A trapped particle with a non-parabolic dispersion

(a) A particle on the line has the energy K + x², with ħ = 1 and K = 4p⁶ − p, where p is its momentum. Enclose its lowest level, written E₀.
(b) As in (a), with K = 4p⁶ − 4p.
(c) As in (a), with K = 4p⁶ − 9p.

Bounds are rounded outwards (lower ones down, upper ones up). Gaps and percentages come from the rounded numbers as printed.

(a) In momentum space the trap acts as the kinetic energy and K as the potential. Renaming p as x gives H = −d²/dx² + V. Here V = 4x⁶ − x.

For real W(x), integrating ‖ψ′ + Wψ‖² by parts gives H = A†A + U, with A = d/dx + W and U = V + W′ − W². As A†A ≥ 0, E₀ ≥ inf U, and a number lies under U if the difference can be written with no negative term.

With W = ax, U = 4x⁶ − a²x² − x + a, and inf U is largest near a = 1.18. For W = x,
  W′ = 1 and W² = x²
  U = 4x⁶ − x² − x + 1
  U − 7/32 = 4x⁶ − x² − x + 25/32 = (x − 5/8)²[4x²(x + 5/8)² + (25/8)(x + 5/8)² + 1889/2560] + (477/5120)(x − 5/12)² ≥ 0
so E₀ ≥ 7/32 > 0.21.

With W = bx³ + ax, U = (4 − b²)x⁶ − 2abx⁴ + (3b − a²)x² − x + a, and inf U is largest near a = 1.28 and b = 1.41. For W = 5x³/4 + 5x/4,
  W′ = 15x²/4 + 5/4 and W² = 25x⁶/16 + 25x⁴/8 + 25x²/16
  U = 39x⁶/16 − 25x⁴/8 + 35x²/16 − x + 5/4
  U − 13/12 = 39x⁶/16 − 25x⁴/8 + 35x²/16 − x + 1/6 = (x − 1/3)²[(x − 2/3)²[(39/16)(x + 1)² + 79/186] + (15/62)(x − 3/20)²] + (3/160)(x + 31/27)² ≥ 0
so E₀ ≥ 13/12 > 1.08.

Upper bound. The mean energy of any trial state is at least E₀. Take ψ = φ = e^(−5x²/4), so that ψ′/φ = −5x/2. Averaging over the normalized φ², x is Gaussian with mean 0 and variance 1/5, so ⟨x⟩ = 0, ⟨x²⟩ = 1/5 and ⟨x⁶⟩ = 3/25. Then
  kinetic = ⟨25x²/4⟩ = 5/4
  potential = ⟨4x⁶ − x⟩ = 12/25
and E₀ ≤ 5/4 + 12/25 = 173/100 = 1.73.

So 1.08 ≤ E₀ ≤ 1.73, a gap of 32% of the zero-point energy (2.01). Numerically (uncertified) E₀ ≈ 1.571. On the same scale the lower bounds 0.21 and 1.08 miss it by 68% and 24%, and the upper by 7.9%.

(b) Here V = 4x⁶ − 4x.

With W = ax², U = 4x⁶ − a²x⁴ + (2a − 4)x, and inf U is largest near a = 1.95. For W = 2x²,
  W′ = 4x and W² = 4x⁴
  U = 4x⁶ − 4x⁴
  U + 3/5 = 4x⁶ − 4x⁴ + 3/5 = (x² − 2/3)²(4x² + 4/3) + 1/135 ≥ 0
so E₀ ≥ −3/5 = −0.6.

With W = bx² + a, U = 4x⁶ − b²x⁴ − 2abx² + (2b − 4)x − a², and inf U is largest near a = −0.250 and b = 2.00. For W = 2x² − 1/4,
  W′ = 4x and W² = 4x⁴ − x² + 1/16
  U = 4x⁶ − 4x⁴ + x² − 1/16
  U + 1/16 = 4x⁶ − 4x⁴ + x² = 4x²(x² − 1/2)² ≥ 0
so E₀ ≥ −1/16 > −0.07.

With W = kx³ + bx + a, U = (4 − k²)x⁶ − 2bkx⁴ − 2akx³ + (3k − b²)x² − (2ab + 4)x + b − a², and inf U is largest near a = −0.695, b = 1.45 and k = 1.41. For W = 3x³/2 + 11x/8 − 5/8,
  W′ = 9x²/2 + 11/8 and W² = 9x⁶/4 + 33x⁴/8 − 15x³/8 + 121x²/64 − 55x/32 + 25/64
  U = 7x⁶/4 − 33x⁴/8 + 15x³/8 + 167x²/64 − 73x/32 + 63/64
  U − 1/2 = (x − 1/2)²[(7/4)(x² + x/2 − 1)² + (1/4)(x + 3/4)² + 3/64] ≥ 0
so E₀ ≥ 1/2 = 0.5.

Upper bound. Take ψ = φ = e^(−3(x − 1/3)²/2), so that ψ′/φ = 1 − 3x. Averaging over the normalized φ², x is Gaussian with mean 1/3 and variance 1/6, so ⟨x⟩ = 1/3, ⟨x²⟩ = 5/18 and ⟨x⁶⟩ = 1403/5832. Then
  kinetic = ⟨9x² − 6x + 1⟩ = 5/2 − 2 + 1 = 3/2
  potential = ⟨4x⁶ − 4x⟩ = 1403/1458 − 4/3 = −541/1458
and E₀ ≤ 3/2 − 541/1458 = 823/729 < 1.13.

So 0.50 ≤ E₀ ≤ 1.13, a gap of 20% of the zero-point energy (3.23). Numerically (uncertified) E₀ ≈ 0.899. On the same scale the lower bounds −0.60, −0.07 and 0.50 miss it by 46%, 30% and 12%, and the upper by 7.2%.

(c) Here V = 4x⁶ − 9x.

With W = ax³, U = (4 − a²)x⁶ + 3ax² − 9x, and inf U is largest near a = 2.00. For W = 2x³,
  W′ = 6x² and W² = 4x⁶
  U = 6x² − 9x
  U + 27/8 = 6x² − 9x + 27/8 = 6(x − 3/4)² ≥ 0
so E₀ ≥ −27/8 > −3.38.

Upper bound. Take ψ = φ = e^(−2(x − 1/2)²), so that ψ′/φ = 2 − 4x. Averaging over the normalized φ², x is Gaussian with mean 1/2 and variance 1/8, so ⟨x⟩ = 1/2, ⟨x²⟩ = 3/8 and ⟨x⁶⟩ = 173/512. Then
  kinetic = ⟨16x² − 16x + 4⟩ = 6 − 8 + 4 = 2
  potential = ⟨4x⁶ − 9x⟩ = 173/128 − 9/2 = −403/128
and E₀ ≤ 2 − 403/128 = −147/128 < −1.14.

So −3.38 ≤ E₀ ≤ −1.14, a gap of 48% of the zero-point energy (4.70). Numerically (uncertified) E₀ ≈ −1.465. On the same scale the lower bound misses it by 41%, and the upper by 6.9%.